Relaxation rate of a facilitated spin chain with a softened constraint

In equilibrium the sites of an infinite chain independently hold 0 or 1, with probabilities 1/4 and 3/4. Site i is redrawn at rate 1 if all of {i + 1, i + 2} are 1, and at rate 1/100 otherwise. Bound the generator's gap Δ.

All bounds are rounded outwards (lower ones down, upper ones up). The percentage width comes from the printed bounds, as does the percentage after “at least”, which is rounded down.

Minus the generator is H = Σhᵢ, where hᵢ = g(1 − average over site i), and the rate g depends on the context, which is written with a dot for that site. Comparison with independent sites gives Δ ≥ 1/100.

On 2 free sites (in parentheses) between fixed ones, the nonzero blocks of H are
(00,01,10,11)00 (and 1 more with this spectrum): [[6,−3,−3,0], [−1,4,0,−3], [−1,0,4,−3], [0,−1,−1,2]]/400, eigenvalues 0, 1/100 (×2), 1/50
(00,01,10,11)10: [[6,−3,−3,0], [−1,301,0,−300], [−1,0,4,−3], [0,−100,−1,101]]/400, characteristic polynomial x(100x − 1)(40000x² − 40800x + 701), eigenvalues 0, 1/100, 0.0175, 1.00
(00,01,10,11)11: [[303,−300,−3,0], [−100,400,0,−300], [−1,0,301,−300], [0,−100,−100,200]]/400, characteristic polynomial x(x − 1)(400x² − 804x + 305), eigenvalues 0, 0.507, 1, 1.50

On 3 free sites, the slowest blocks of H are
(000,001,010,011,100,101,110,111)00 (and 1 more with this spectrum): [[9,−3,−3,0,−3,0,0,0], [−1,7,0,−3,0,−3,0,0], [−1,0,7,−3,0,0,−3,0], [0,−1,−1,302,0,0,0,−300], [−1,0,0,0,7,−3,−3,0], [0,−1,0,0,−1,5,0,−3], [0,0,−1,0,−1,0,5,−3], [0,0,0,−100,0,−1,−1,102]]/400, eigenvalues 0, 1/100 (×2), 0.0159, 1/50 (×2), 0.0291, …
(000,001,010,011,100,101,110,111)10: [[9,−3,−3,0,−3,0,0,0], [−1,304,0,−300,0,−3,0,0], [−1,0,7,−3,0,0,−3,0], [0,−100,−1,401,0,0,0,−300], [−1,0,0,0,7,−3,−3,0], [0,−1,0,0,−1,302,0,−300], [0,0,−1,0,−1,0,5,−3], [0,0,0,−100,0,−100,−1,201]]/400, eigenvalues 0, 1/100, 0.0175, 0.0175, 0.0275, …

Upper bounds. A test function Σₓe^(ikx)uₓ gives Δ ≤ f/S, its Dirichlet form over its variance, per site. Below, [w] is 1 where the string w occurs and 0 elsewhere. For u = [0000] at k = 0, f sums probability × rate × |change|² over one direction of each move that contributes: 000(1→0)000 3/16384 × 1/400 × 16; 000(1→0)001 9/16384 × 1/400 × 9; 000(1→0)01 9/4096 × 1/400 × 4; 000(1→0)10 9/4096 × 1/400 × 1; 000(1→0)11 27/4096 × 1/4 × 1; 100(1→0)000 9/16384 × 1/400 × 9; 100(1→0)001 27/16384 × 1/400 × 4; 100(1→0)01 27/4096 × 1/400 × 1; 10(1→0)000 9/4096 × 1/400 × 4; 10(1→0)001 27/4096 × 1/400 × 1; 1(1→0)000 9/1024 × 1/400 × 1. S is the Fourier sum of the covariances at all distances, and both come from unrounded values. The best few distinct bounds from each length of string, with k the best multiple of π/2 or π/3 for each u:
u | mean | covariance at distance 0, 1, … | k | S | f | Δ ≤
[0] | 1/4 | 3/16 | 0 | 3/16 | 0.1063 | 0.567
[00] | 1/16 | 15/256, 3/256 | 0 | 21/256 | 2793/102400 | 133/400
[10] | 3/16 | 39/256, −9/256 | π | 57/256 | 0.0809 | 0.364
[000] | 1/64 | 63/4096, 15/4096, 3/4096 | 0 | 99/4096 | 2871/409600 | 29/100
[010] | 3/64 | 183/4096, −9/4096, 27/4096 | π | 255/4096 | 0.0205 | 0.330
[0000] | 1/256 | 255/65536, 63/65536, 15/65536, 3/65536 | 0 | 417/65536 | 0.001801 | 0.284
[00000] | 1/1024 | 0.000976, 0.000243, 0.0000601, 0.0000143, … | 0 | 0.001616 | 0.0004624 | 0.287
[000000] | 1/4096 | 0.000244, 0.0000610, 0.0000152, 3.76×10⁻⁶, … | 0 | 0.0004061 | 0.0001187 | 0.293
Optimizing u on 2, 3, 7, 9 sites (2, 4, 64, 256 parameters, 0.6 s) gives Δ ≤ 0.329, 0.253, 0.153, 0.139.

Lower bounds. Let εₘ be the least nonzero level of m consecutive terms with the worst fixed boundary. Terms more than 2 apart commute, so their products are ≥ 0, and ‖h‖ ≤ 1. Squaring the block and adding its translates, as Knabe did, then gives Δ ≥ (mεₘ − 2²)/(m − 2), which no length below makes positive. More flexibly, a semidefinite program makes Σᵢⱼhᵢhⱼ/(m − |i − j|) − γΣhᵢ/m + Y⊗1 − 1⊗Y ≥ 0 on the block, where Y acts on the excited states of m − 1 terms, within each class of strings that they connect. Over all translates Y cancels and only distant products are missing, so H² ≥ γH and Δ ≥ γ.
m | largest matrix | εₘ ≥ | that boundary | unknowns in Y | γ | seconds
3 | 8 | 1/100 | …00 | 24 | fails (≈ −0.18) | 0.01
4 | 16 | 1/100 | …00 | 112 | fails (≈ −0.0031) | 0.03
5 | 32 | 1/100 | …00 | 480 | 0.0313 | 0.1
6 | 64 | 1/100 | …00 | 1984 | 0.0361 | 3
7 | 128 | 0.0099999 | …00 | 8064 | 0.0454 | 116
8 | 256 | 0.0099999 | …00 | – | not run | 0.2

What mattered at m = 6. Each version of that inequality is limited by a worst block state (uncertified), whose products at distance 0, 1, … add up to about the best γ, in units of its energy. With Y = 0 it has 24, 17, 26, 18, 10, 5% of its energy on successive terms, whereas Y forces equal shares.
version | % of its energy in the leading contexts | products by distance | γ
Y = 0 | ·11: 92, ·10: 4, ·01: 2, ·00: 2 | 0.923, −0.404, −0.641, 0.054, 0.020, 0.008 | none
no products beyond distance 2 | ·11: 83, ·10: 10, ·01: 4, ·00: 3 | 0.832, −0.315, −0.577 | none
full | ·10: 70, ·00: 25, ·01: 3, ·11: 2 | 0.0267, −0.0062, ≈0, 0.0015, 0.0132, 0.0009 | 0.0361

So 0.0454 ≤ Δ ≤ 0.139, a width of 67% of the upper bound. The level ε₈ ≤ 0.0100001, with ≈0, ≈0, ≈0, ≈0, ≈0, ≈0, 40, 60% of its energy on successive terms (averaged over its degenerate states), lies at least 77% below Δ: the ends put it inside the bulk gap.